Proving Temple's hypothesis for ¹A₁, ³A₁ and ³B₂ in He₃⁴⁺ beside a charge −1/2 (60° rhombus, R = 1.25 bohr)

Two electrons move in the continuum around fixed point charges: He(1), He(2), X and He(3) go round a rhombus of side R, whose angle at He(1) is 60°, where R = 1.25. In atomic units Ĥ = h₁ + h₂ + 1/r₁₂, with h = −∇²/2 − 2/r_He(1) − 2/r_He(2) + (1/2)/r_X − 2/r_He(3). Energies omit the Coulomb energy among the centres, −2·1/1.25 + 3·4/1.25 − 1/2.165 ≈ 7.538. The point group is C2v, with He(1) at (0, 0, 0.83), He(2) at (0, 0.63, −0.25), X at (0, 0, −1.33) and He(3) at (0, −0.63, −0.25). In each of the sectors ¹A₁ (totally symmetric), ³A₁ and ³B₂ (transforming like y), the levels are E₀ ≤ E₁ ≤ …, with each multiplet counted once. How much repulsion must a bound on E₁ keep for Temple's inequality to bound E₀?

Bounds are rounded outwards (lower ones and ρ down, upper ones up). Gaps and widths come from the printed numbers, and the gaps are rounded up.

For a normalized ψ of K symmetrized correlated Gaussians, λ = ⟨Ĥ⟩ is an upper bound and r = (Ĥ − λ)ψ is the residual. If λ < ρ ≤ E₁, then (Ĥ − E₀)(Ĥ − ρ) ≥ 0, which gives Temple's E₀ ≥ λ − ‖r‖²/(ρ − λ). Even with half its kinetic energy, h is certified to stay above −7.8. So with T the electrons' kinetic energy and any s > 0, Ĥ + c ≥ (T + s)/2 for c = 15.6 + s/2. Dividing the product by Ĥ + c discounts the residual's short wavelengths, and gives the weighted bound E₀ ≥ λ − μ(ρ + c)/(ρ − λ) for a certified μ ≥ 2⟨r|(T + s)⁻¹|r⟩. Both norms are rounded up far enough to cover the rounding of λ.

The states of h below −0.77 are counted by the eigenvalues above 1 of its Birman–Schwinger kernel. Expanding that in 2024 Sturmians, with a bound on the rest, shows that eigenvalue number 30 is at most 0.958, so there are only 29: 12×a₁ + 7×b₂ + 7×b₁ + 3×a₂. Gaussian orbitals |i⟩ approximate those, and 4×a₁ + 2×b₂ + a₂ + 2×b₁ more, marked °, allow for correlation. Bounds on their residuals prove h ≥ Σ eᵢ|i⟩⟨i| − 0.77(1 − P), where P projects on all 38. These are the main ones used below, with their radius about the centre of |charge|, their mean inverse distance from each kind of centre (which shows where they sit) and their e:

orbital | √⟨r²⟩ | ⟨1/r_He(1)⟩ | ⟨1/r_He(2)⟩ | ⟨1/r_X⟩ | e
1a₁ | 0.857 | 1.42 | 1.31 | 0.67 | −5.628
2a₁ | 1.11 | 1.72 | 1.07 | 0.65 | −3.960
1b₂ | 1.07 | 0.80 | 1.50 | 0.69 | −3.940
3a₁ | 2.0 | 0.68 | 0.61 | 0.46 | −2.182
2b₂ | 1.9 | 0.73 | 0.69 | 0.45 | −1.939
4a₁ | 1.9 | 0.59 | 0.68 | 0.72 | −1.762
5a₁ | 2.2 | 0.62 | 0.56 | 0.46 | −1.633
6a₁ | 2.5 | 0.60 | 0.50 | 0.46 | −1.595
3b₂ | 2.5 | 0.46 | 0.55 | 0.47 | −1.566
7a₁ | 3.8 | 0.38 | 0.35 | 0.30 | −1.152
12a₁ | 4.6 | 0.33 | 0.29 | 0.29 | −0.897
13a₁° | 2.4 | 0.95 | 0.77 | 0.49 | −0.552
9b₂° | 2.4 | 0.72 | 1.12 | 0.56 | −0.105
16a₁° | 2.3 | 1.72 | 0.83 | 0.52 | −0.095

Without repulsion a configuration has its bare energy, the sum of its e. A state with an electron outside P is only known to lie above −5.628 − 0.77 = −6.398, a ceiling on every bound from these orbitals. Bazley's projection restores part of the repulsion: by Cauchy–Schwarz, 1/r₁₂ is at least the operator that is (Q r₁₂ Q)⁻¹ on a set Q of configurations and 0 elsewhere, so that replacement lowers every level. A bound is set either by an eigenvalue of the matrix inside Q or by something left outside. Q starts from the lowest two configurations. Each later step adds the lowest one outside if that holds the bound down, and otherwise the one that gains most at that step. The first few give a certificate: with their bare energies D on a diagonal and a rounded matrix M ≥ Q r₁₂ Q, completing squares in D + M⁻¹ − x leaves as many negative ones as there are eigenvalues below x. That is done with the exact M⁻¹ and shown rounded, without terms under 0.0005, and rounding M and x can leave it a little below the table's row for the same configurations. The conclusions use each table's last row, and not these short certificates. Each table also shows how far below λ the two bounds on E₀ fall with that ρ, rounded up.

¹A₁ has 16·17/2 (a₁⊗a₁) + 9·10/2 (b₂⊗b₂) + 9·10/2 (b₁⊗b₁) + 4·5/2 (a₂⊗a₂) = 236 configurations. With K = 256 (110 s), λ = −10.1496083, ‖r‖² = 0.133, s = 2, c = 16.6 and μ = 6.69×10⁻⁶.

added to Q | its bare energy | ρ set by | ρ | ρ − λ | Temple gap | weighted gap
nothing |  | 1a₁ 2a₁ | −9.588 | 0.5616083 | 0.237 | 0.0000836
(1a₁)² | −5.628 − 5.628 = −11.256 | 1a₁ 2a₁ | −9.588 | 0.5616083 | 0.237 | 0.0000836
1a₁ 2a₁ | −5.628 − 3.960 = −9.588 | Q's matrix | −8.617 | 1.5326083 | 0.0868 | 0.0000349
1a₁ 6a₁ | −5.628 − 1.595 = −7.223 | Q's matrix | −8.601 | 1.5486083 | 0.0859 | 0.0000346
1a₁ 16a₁° | −5.628 − 0.095 = −5.723 | Q's matrix | −8.586 | 1.5636083 | 0.0851 | 0.0000343
1a₁ 12a₁ | −5.628 − 0.897 = −6.525 | Q's matrix | −8.576 | 1.5736083 | 0.0846 | 0.0000342
(1b₂)² | −3.940 − 3.940 = −7.880 | Q's matrix | −8.567 | 1.5826083 | 0.0841 | 0.0000340
all 236 |  | Q's matrix | −8.480 | 1.6696083 | 0.0797 | 0.0000326

Dropping the repulsion already gives ρ > λ. For the first three, with x = −8.603:

rows of M | rows of M⁻¹, to four decimals | diagonal of D + M⁻¹ − x
1.090  −0.016  0.026 | 0.9178  0.0123  −0.0085 | −1.7352
−0.016  1.031  −0.232 | 0.0123  0.9910  0.0926 | 0.0060
0.026  −0.232  2.480 | −0.0085  0.0926  0.4120 | 1.7920

The quadratic form is about 1.792(v₃ − 0.005v₁ + 0.052v₂)² − 1.735(v₁ − 0.007v₂)² + 0.0013v₂². Outside Q nothing is below (2a₁)² at −7.920, so E₁ ≥ −8.603, against the table's −8.601.

³A₁ has 16·15/2 (a₁⊗a₁) + 9·8/2 (b₂⊗b₂) + 9·8/2 (b₁⊗b₁) + 4·3/2 (a₂⊗a₂) = 198 configurations. With K = 256 (110 s), λ = −8.8263719, ‖r‖² = 0.163, s = 5, c = 18.1 and μ = 1.11×10⁻⁵.

added to Q | its bare energy | ρ set by | ρ | ρ − λ | Temple gap | weighted gap
nothing |  | 1a₁ 3a₁ | −7.810 | 1.0163719 | 0.161 | 0.0001124
1a₁ 2a₁ | −5.628 − 3.960 = −9.588 | 1a₁ 3a₁ | −7.810 | 1.0163719 | 0.161 | 0.0001124
1a₁ 3a₁ | −5.628 − 2.182 = −7.810 | 1a₁ 4a₁ | −7.390 | 1.4363719 | 0.114 | 0.0000828
1a₁ 4a₁ | −5.628 − 1.762 = −7.390 | Q's matrix | −7.323 | 1.5033719 | 0.109 | 0.0000796
1a₁ 7a₁ | −5.628 − 1.152 = −6.780 | Q's matrix | −7.311 | 1.5153719 | 0.108 | 0.0000791
1a₁ 13a₁° | −5.628 − 0.552 = −6.180 | Q's matrix | −7.298 | 1.5283719 | 0.107 | 0.0000785
1b₂ 3b₂ | −3.940 − 1.566 = −5.506 | Q's matrix | −7.295 | 1.5313719 | 0.107 | 0.0000784
all 198 |  | Q's matrix | −7.279 | 1.5473719 | 0.106 | 0.0000777

Dropping the repulsion already gives ρ > λ. For the first three, with x = −7.323:

rows of M | rows of M⁻¹, to four decimals | diagonal of D + M⁻¹ − x
1.464  −0.025  −0.050 | 0.6838  0.0088  0.0173 | −1.5812
−0.025  2.051  −0.059 | 0.0088  0.4881  0.0146 | 0.0011
−0.050  −0.059  2.003 | 0.0173  0.0146  0.5001 | 0.4331

The quadratic form is about −1.581(v₁ − 0.006v₂ − 0.011v₃)² + 0.433(v₃ + 0.034v₂)² + 0.0006v₂². Outside Q nothing is below 1a₁ 5a₁ at −7.261, so E₁ ≥ −7.323.

³B₂ has 16·9 (a₁⊗b₂) + 9·4 (b₁⊗a₂) = 180 configurations. With K = 256 (110 s), λ = −8.8138965, ‖r‖² = 0.121, s = 5, c = 18.1 and μ = 6.47×10⁻⁶.

added to Q | its bare energy | ρ set by | ρ | ρ − λ | Temple gap | weighted gap
nothing |  | 2a₁ 1b₂ | −7.900 | 0.9138965 | 0.133 | 0.0000723
1a₁ 1b₂ | −5.628 − 3.940 = −9.568 | 2a₁ 1b₂ | −7.900 | 0.9138965 | 0.133 | 0.0000723
2a₁ 1b₂ | −3.960 − 3.940 = −7.900 | 1a₁ 2b₂ | −7.567 | 1.2468965 | 0.0971 | 0.0000547
1a₁ 2b₂ | −5.628 − 1.939 = −7.567 | Q's matrix | −7.248 | 1.5658965 | 0.0773 | 0.0000449
2a₁ 3b₂ | −3.960 − 1.566 = −5.526 | Q's matrix | −7.240 | 1.5738965 | 0.0769 | 0.0000447
2a₁ 9b₂° | −3.960 − 0.105 = −4.065 | Q's matrix | −7.234 | 1.5798965 | 0.0766 | 0.0000445
1b₂ 6a₁ | −3.940 − 1.595 = −5.535 | Q's matrix | −7.229 | 1.5848965 | 0.0764 | 0.0000444
all 180 |  | Q's matrix | −7.191 | 1.6228965 | 0.0746 | 0.0000435

Dropping the repulsion already gives ρ > λ. For the first three, with x = −7.249:

rows of M | rows of M⁻¹, to four decimals | diagonal of D + M⁻¹ − x
1.480  −0.004  −0.093 | 0.6777  0.0017  0.0329 | −1.6413
−0.004  1.534  0.004 | 0.0017  0.6519  −0.0013 | 0.0009
−0.093  0.004  1.915 | 0.0329  −0.0013  0.5238 | 0.2058

The quadratic form is about −1.641(v₁ − 0.001v₂ − 0.020v₃)² + 0.206(v₃ − 0.006v₂)² + 0.0009v₂². Outside Q nothing is below 1a₁ 3b₂ at −7.194, so E₁ ≥ −7.249, against the table's −7.248.

Below, E₀ is enclosed by λ and the smallest gap. Separate Ritz calculations bound E₁ from above. The width of E₀'s enclosure is given relative to the ionization energy (the ion's ground energy, from a separate trial function, less this level's upper bound: −5.625 + 10.149 = 4.524 for ¹A₁, −5.625 + 8.826 = 3.201 for ³A₁, −5.625 + 8.813 = 3.188 for ³B₂).

sector | leading configurations of E₀ → E₁ (uncertified) | E₀ | width | E₁ | E₁ − E₀
¹A₁ | (1a₁)² (98%) → 1a₁ 2a₁ (95%) | [−10.1496409, −10.1496083] | 0.00072% | [−8.48, −8.402] | [1.669, 1.748]
³A₁ | 1a₁ 2a₁ (over 99%) → 1a₁ 3a₁ (97%) | [−8.8264496, −8.8263719] | 0.0024% | [−7.279, −7.268] | [1.547, 1.559]
³B₂ | 1a₁ 1b₂ (over 99%) → 2a₁ 1b₂ (99%) | [−8.8139400, −8.8138965] | 0.0014% | [−7.191, −7.172] | [1.622, 1.642]

The second Ritz value of ψ's Gaussians, −7.250 in ³A₁ and −7.168 in ³B₂, is above E₁ and would be a false ρ. The lowest triplet is ³A₁, as the same methods give ³B₂ ≥ −8.8139400, ³B₁ ≥ −7.682 and ³A₂ ≥ −6.772.